Two electrons in an elliptic quantum dot

Two electrons in a trap with frequencies 1 and 1.8 have the relative Hamiltonian H = p² + ¼[x² + 3.24y²] + λ/r on ℝ², in oscillator units, with λ = 6. E₁ ≤ E₂ ≤ … are its singlet levels that are odd in x and odd in y.

Bounds, including ρ, are rounded outwards (lower ones down, upper ones up). Gaps come from the printed numbers.

At λ = 0, the levels (i + ½) + 1.8(j + ½), with i odd and j odd, begin with 4.2 at (1, 1), 6.2 at (3, 1), 7.8 at (1, 3), 8.2 at (5, 1), 9.8 at (3, 3), 10.2 at (7, 1) and 11.4 at (1, 5). The tangent 6/r ≥ 9/2.64 − 3r²/2.64³ takes 0.65218 off each squared trap frequency, leaving modes 0.5898 and 1.6087. So E₁ ≥ 6.706 from 3.4091 + 1.5 × 0.5898 + 1.5 × 1.6087 and E₂ ≥ 7.886 from 3.4091 + 3.5 × 0.5898 + 1.5 × 1.6087.

Trial functions are rᵏ sin lθ exp(−0.325r²), with θ the angle from the x axis and |l| ≤ k ≤ D. H sends rᵏ to (l² − k²)rᵏ⁻² + λrᵏ⁻¹ + (1.3k + 1.3)rᵏ + (0.3875 − 0.56 cos²θ)rᵏ⁺², and between l = 2, 4 and 6, cos²θ has diagonal 1/2, 1/2, 1/2 and couplings 1/4 and 1/4.

Levels rise with λ, and if Eₙ₊₁ ≥ ρ, a state with mean η < ρ and variance σ² proves Eₙ ≥ η − σ²/(ρ − η). So start from E₇ ≥ 11.4, and raise λ while the Ritz value of E₆ (D = 28) stays under that.
λ | Ritz values just below η | η − σ²/(ρ − η) | from here on
3.3 | 7.58, 9.20, 9.46, 10.99 | 11.3427 − (1.2×10⁻¹⁰)/(11.4 − 11.3427) | E₆ ≥ 11.342
4.2 | 6.25, 7.94, 9.54, 9.80 | 11.2909 − (7.3×10⁻¹²)/(11.342 − 11.2909) | E₅ ≥ 11.29
6 | 7.03, 8.64, 10.20 | 10.4899 − (3.1×10⁻¹²)/(11.29 − 10.4899) | E₄ ≥ 10.489

At λ = 6, take ρ = 10.489. On the lowest three Ritz vectors, each negative eigenvalue μ of H − ρ against (H − ρ)² gives one of Lehmann's lower bounds ρ + 1/μ, from E₃ down. E₁'s gap is relative to its Coulomb shift 2.83.
D | functions | E₃ | E₂ | E₁ | σ² for E₁ | gap | time
4 | 4 | [8.10, 10.81] | [6.95, 9.38] | ≤ 7.110 | 0.26 | – | 9 ms
6 | 9 | [8.52, 10.36] | [7.02, 8.78] | [6.93, 7.04] | 0.042 | 3.9% | 9 ms
8 | 16 | [9.56, 10.25] | [8.588, 8.661] | [7.0310, 7.0324] | 0.0042 | 0.049% | 10 ms
12 | 36 | [10.175, 10.203] | [8.64248, 8.64308] | [7.0318103, 7.0318153] | 1.7×10⁻⁵ | 0.00018% | 20 ms
16 | 64 | [10.20102, 10.20122] | [8.6429745, 8.6429768] | [7.031814024, 7.031814036] | 3.7×10⁻⁸ | 4.2×10⁻⁷% | 30 ms
For E₁ alone, ρ = 7.886 would have served too. E₁'s trial state has weights 0.8161, 0.1681, 0.0148, 0.0009 in l = 2, 4, 6, 8, and under 0.0001 in each other l.